Lehmann's bounds on two ¹A′ levels of LiHeH⁴⁺ (isosceles triangle with apex angle 120°, R = 2 bohr)

Two electrons move in the continuum around fixed nuclei: Li and He are each a distance R from H, at an angle of 120°, where R = 2. In atomic units Ĥ = h₁ + h₂ + 1/r₁₂, with h = −∇²/2 − 3/r_Li − 1/r_H − 2/r_He. Energies omit the nuclear repulsion, 2/2 + 3/2 + 6/3.464 ≈ 4.232. The point group is Cs, with Li at (1.45, 0, 0), H at (−0.38, −0.79, 0) and He at (−1.99, 0.40, 0). In the sector ¹A′ (totally symmetric), the levels are E₀ ≤ E₁ ≤ …, with each multiplet counted once. Enclose the lowest few together.

Energy bounds are rounded outwards (lower ones and ρ down, upper ones up), and certified gaps are rounded up. The height above E₀ and its percentage come from the printed bounds.

The states of h below −1.14 are counted by the eigenvalues above 1 of its Birman–Schwinger kernel. Expanding that in 1518 Sturmians, with a bound on the rest, shows that eigenvalue number 18 is at most 0.968, so there are only 17: 12×a′ + 5×a″. Gaussian orbitals |i⟩ approximate those, and 6×a′ + 2×a″ more allow for correlation. Bounds on their residuals prove h ≥ Σ eᵢ|i⟩⟨i| − 1.14(1 − P), where P projects on all 25. These are the main ones used below, with their radius about the centre of charge, their mean inverse distance from each kind of centre (which shows where they sit) and their e:

orbital | √⟨r²⟩ | ⟨1/r_Li⟩ | ⟨1/r_H⟩ | ⟨1/r_He⟩ | e
1a′ | 1.54 | 2.99 | 0.51 | 0.29 | −5.586
2a′ | 2.02 | 0.32 | 0.60 | 1.83 | −3.425
3a′ | 1.49 | 0.64 | 1.14 | 0.68 | −2.794
4a′ | 1.90 | 0.72 | 0.53 | 0.37 | −2.206
5a′ | 2.7 | 0.79 | 0.37 | 0.25 | −1.927
6a′ | 2.1 | 0.60 | 0.69 | 0.49 | −1.873
7a′ | 2.5 | 0.51 | 0.51 | 0.56 | −1.588

Without repulsion a configuration has its bare energy, the sum of its e. A state with an electron outside P is only known to lie above −5.586 − 1.14 = −6.726, a ceiling on every bound from these orbitals. Bazley's projection restores part of the repulsion: by Cauchy–Schwarz, 1/r₁₂ is at least the operator that is (Q r₁₂ Q)⁻¹ on a set Q of configurations and 0 elsewhere, so that replacement lowers every level.

Alone in Q, a configuration is lifted by 1/⟨r₁₂⟩, which is less than its true ⟨1/r₁₂⟩, while the others stay at their bare energies. The lowest few are:

sector | configuration | bare | ⟨r₁₂⟩ | bare + 1/⟨r₁₂⟩ | ⟨1/r₁₂⟩
¹A′ | (1a′)² | −5.586 − 5.586 = −11.172 | 0.7319 | −9.81 | 1.87
¹A′ | 1a′ 2a′ | −5.586 − 3.425 = −9.011 | 3.299 | −8.71 | 0.327
¹A′ | 1a′ 3a′ | −5.586 − 2.794 = −8.380 | 2.086 | −7.90 | 0.642
¹A′ | 1a′ 4a′ | −5.586 − 2.206 = −7.792 | 1.781 | −7.23 | 0.748
¹A′ | 1a′ 5a′ | −5.586 − 1.927 = −7.513 | 1.852 | −6.97 | 0.757
¹A′ | 1a′ 6a′ | −5.586 − 1.873 = −7.459 | 2.403 | −7.04 | 0.617
¹A′ | 1a′ 7a′ | −5.586 − 1.588 = −7.174 | 2.850 | −6.82 | 0.512

That projection supplies a ρ ≤ Eₙ. Take the lowest n Ritz functions ψ of K correlated Gaussians, with upper bounds λ and residuals r = (Ĥ − λ)ψ. If their matrix of (Ĥ − x)(Ĥ − ρ) has k negative eigenvalues, then at least k levels lie between x and ρ, so Eₙ₋ₖ > x. That is Lehmann's bound. Even with half its kinetic energy, h is certified to stay above −11.9. So with T the electrons' kinetic energy and any s > 0, Ĥ + c ≥ (T + s)/2 for c = 23.8 + s/2. Dividing the product by Ĥ + c gives a weighted bound, in which (ρ + c)μ takes the place of ‖r‖² when x is near λ, for a certified μ ≥ 2⟨r|(T + s)⁻¹|r⟩. For comparison, "one by one" estimates the gap from applying that to single functions from the top down, each taking as its ρ the better of the result for the level above and Bazley's bound on it.

¹A′ has 18·19/2 (a′⊗a′) + 7·8/2 (a″⊗a″) = 199 configurations. With Q made from the lowest orbitals:

orbitals | size of Q | E₀ ≥ | E₁ ≥ | E₂ ≥
1 | 1 | −9.806 | −9.011 | −8.380
2 | 3 | −9.805 | −8.708 | −8.380
3 | 6 | −9.793 | −8.703 | −7.864
4 | 10 | −9.790 | −8.702 | −7.864
6 | 16 | −9.765 | −8.701 | −7.862
9 | 31 | −9.759 | −8.700 | −7.844
13 | 61 | −9.751 | −8.699 | −7.834
17 | 93 | −9.748 | −8.699 | −7.833
21 | 141 | −9.701 | −8.698 | −7.825
25 | 199 | −9.612 | −8.697 | −7.810

Take n = 2, ρ = −7.81, s = 5 and c = 26.3. In brackets is each Ritz value's gap to its weighted lower bound, with both rounded outwards:

K | λ₀ | λ₁ | seconds
8 | −9.371 (2.071) | −8.603 (2.445) | 0.5
16 | −9.441 (0.304) | −8.667 (0.794) | 0.9
32 | −9.453 (0.047) | −8.686 (0.173) | 1.9
64 | −9.4547 (0.0067) | −8.6899 (0.0149) | 4.2
128 | −9.45495 (0.00055) | −8.6902 (0.0017) | 14
256 | −9.454967 (0.000067) | −8.69026 (0.00021) | 45

At K = 256, the certified gaps compare with the estimates from the matrix's diagonal alone:

level | ‖r‖²/(ρ − λ) | unweighted gap | μ(ρ + c)/(ρ − λ) | weighted gap | one by one
E₀ | 0.490/1.644967 ≈ 0.30 | 0.30 | 5.90×10⁻⁶·18.49/1.644967 ≈ 6.6×10⁻⁵ | 0.000067 | 0.00014
E₁ | 0.457/0.88026 ≈ 0.52 | 0.52 | 9.91×10⁻⁶·18.49/0.88026 ≈ 0.00021 | 0.00021 | 0.00021

level | leading configurations (uncertified) | best enclosure | height above E₀
E₀ | (1a′)² 96% | [−9.455034, −9.454967] | —
E₁ | 1a′ 2a′ 98% | [−8.69047, −8.69026] | [0.764497, 0.764774] (±0.018%)